The spinless Salpeter equation for a particle of mass 2 in a linear potential with an exponential centre

In the continuum in three dimensions (ħ = c = 1), H = √(p² + 4) + V(r), with V = r + 8e^(−3r). Bound the lowest level E for ℓ = 0, 1 and 2. Gaps are relative to the kinetic energy, without the rest mass.

Bounds are rounded outwards (lower ones down, upper ones up). Gaps and other percentages come from the printed numbers.

Two local substitutes for the root give lower bounds. One is Herbst's inequality, which in the sector ℓ is |p| ≥ C/r with C = 2Γ(ℓ/2 + 1)²/Γ(ℓ/2 + ½)². It's applied after √(p² + 4) ≥ s|p| + 2√(1 − s²) for any s in [0, 1]. The other uses that the square root is operator monotone: for any φ(r), 4 + p² ≥ M = 4 + φ′ + (2ℓ + 2)φ/r − φ², so H ≥ V + √M if M ≥ 0. From above, the root lies below each tangent (4 + p² + μ²)/(2μ), which gives a Schrödinger operator, and Ritz's method can take it exactly in momentum space. All bounds are proved in interval arithmetic. Brackets show the gap to the best bound on the other side.

For ℓ = 0, where the kinetic energy is about 0.298 (uncertified):
- With C = 2/π and s = 0.28, V + 0.28C/r ≥ 1.5569, with its minimum at r ≈ 1.1, and the mass adds about 1.9200, so E ≥ 3.476 (158%).
- φ = 21r/(25 + r²) gives M = 4 + 63/(25 + r²) − 483r²/(25 + r²)² and E ≥ 3.739 (69%), tightest at r ≈ 1.2.
- φ = 21.8r/(25 + r²) − 2r e^(−2r) gives M = 4 + 65.4/(25 + r²) − 518.84r²/(25 + r²)² − 6e^(−2r) + 4r e^(−2r) + 87.2r²e^(−2r)/(25 + r²) − 4r²e^(−4r) and E ≥ 3.799 (49%), tightest at r ≈ 1.1.
- The best φ solves a Klein–Gordon problem: a validated node count shows 4 + p² ≥ max(3.936 − V, 0)², so E ≥ 3.936 (3.4%).
- The nonrelativistic tangent μ = 2 adds 2 to the level of p²/4 + V, at most 1.9855, so E ≤ 3.986 (17%).
- The tangent μ = 2.3 adds about 2.0196 to the level of p²/4.6 + V, at most 1.9454, so E ≤ 3.965 (9.7%).
- The radial function e^(−1.1r) has ⟨V⟩ = 47596/24167 ≈ 1.9695 and ⟨p²⟩ = 1.21, so Jensen's inequality would put its kinetic term below 2.2826. Its momentum density, ∝ p²/(p² + 1.21)⁴, gives about 2.2579, so E ≤ 4.228 (98%).
- Polynomials of 4, 6 and 8 terms times e^(−4r) give E ≤ 3.96759, 3.94602 and 3.94602 (1 s).
So 3.936 ≤ E ≤ 3.94602, a gap of 3.4%. The last Ritz step gained under 0.1% of that.

For ℓ = 1, where the kinetic energy is about 0.539 (uncertified):
- With C = π/2 and s = 0.52, V + 0.52C/r ≥ 2.09, with its minimum at r ≈ 1.3, and the mass adds about 1.7083, so E ≥ 3.798 (82%).
- φ = 1.29r e^(−0.2r) gives M = 4 + 6.45e^(−0.2r) − 0.258r e^(−0.2r) − 1.6641r²e^(−0.4r) and E ≥ 4.114 (23%), tightest at r ≈ 1.3.
- φ = 1.29r e^(−0.2r) − 2r e^(−2r) gives M = 4 + 6.45e^(−0.2r) − 0.258r e^(−0.2r) − 1.6641r²e^(−0.4r) − 10e^(−2r) + 4r e^(−2r) + 5.16r²e^(−2.2r) − 4r²e^(−4r) and E ≥ 4.131 (20%), tightest at r ≈ 1.2.
- The best φ gives E ≥ 4.2351 (0.83%).
- The nonrelativistic tangent μ = 2 adds 2 to the level of p²/4 + V, at most 2.32517, so E ≤ 4.3252 (17%).
- The tangent μ = 2.54 adds about 2.05740 to the level of p²/5.08 + V, at most 2.20094, so E ≤ 4.2584 (4.3%).
- The radial function r e^(−1.6r) has ⟨V⟩ ≈ 1.85551 and ⟨p²⟩ = 2.56, so Jensen's inequality would put its kinetic term below 2.56125. Its momentum density, ∝ p⁴/(p² + 2.56)⁶, gives about 2.52126, so E ≤ 4.3768 (26%).
- Polynomials of 4, 6 and 8 terms times r e^(−3r) give E ≤ 4.241520, 4.239582 and 4.239571 (1.0 s).
So 4.2351 ≤ E ≤ 4.239571, a gap of 0.83%. The last Ritz step gained 0.25% of that.

For ℓ = 2, where the kinetic energy is about 0.786 (uncertified):
- With C = 8/π and s = 0.65, V + 0.65C/r ≥ 2.6923, with its minimum at r ≈ 1.5, and the mass adds about 1.5199, so E ≥ 4.212 (50%).
- φ = 1.4r e^(−0.2r) gives M = 4 + 9.8e^(−0.2r) − 0.28r e^(−0.2r) − 1.96r²e^(−0.4r) and E ≥ 4.505 (13%), tightest at r ≈ 1.4.
- φ = 1.98r e^(−0.2r) − 2r/(5 + r) gives M = 4 + 13.86e^(−0.2r) − 0.396r e^(−0.2r) − 14/(5 + r) − 3.9204r²e^(−0.4r) + 7.92r²e^(−0.2r)/(5 + r) + 2r/(5 + r)² − 4r²/(5 + r)² and E ≥ 4.539 (8.5%), tightest at r ≈ 1.6.
- The best φ gives E ≥ 4.6017 (0.48%).
- The nonrelativistic tangent μ = 2 adds 2 to the level of p²/4 + V, at most 2.76370, so E ≤ 4.7637 (21%).
- The tangent μ = 2.79 adds about 2.11185 to the level of p²/5.58 + V, at most 2.51729, so E ≤ 4.6292 (3.5%).
- The radial function r² e^(−2r) has ⟨V⟩ = 6289089/3294172 ≈ 1.90916 and ⟨p²⟩ = 4, so Jensen's inequality would put its kinetic term below 2.82843. Its momentum density, ∝ p⁶/(p² + 4)⁸, gives about 2.77866, so E ≤ 4.6879 (11%).
- Polynomials of 4, 6 and 8 terms times r² e^(−4r) give E ≤ 4.605597, 4.605479 and 4.605477 (1.1 s).
So 4.6017 ≤ E ≤ 4.605477, a gap of 0.48%. The last Ritz step gained under 0.1% of that.

The step from ℓ = 0 to ℓ = 1 is therefore between 0.289 and 0.304.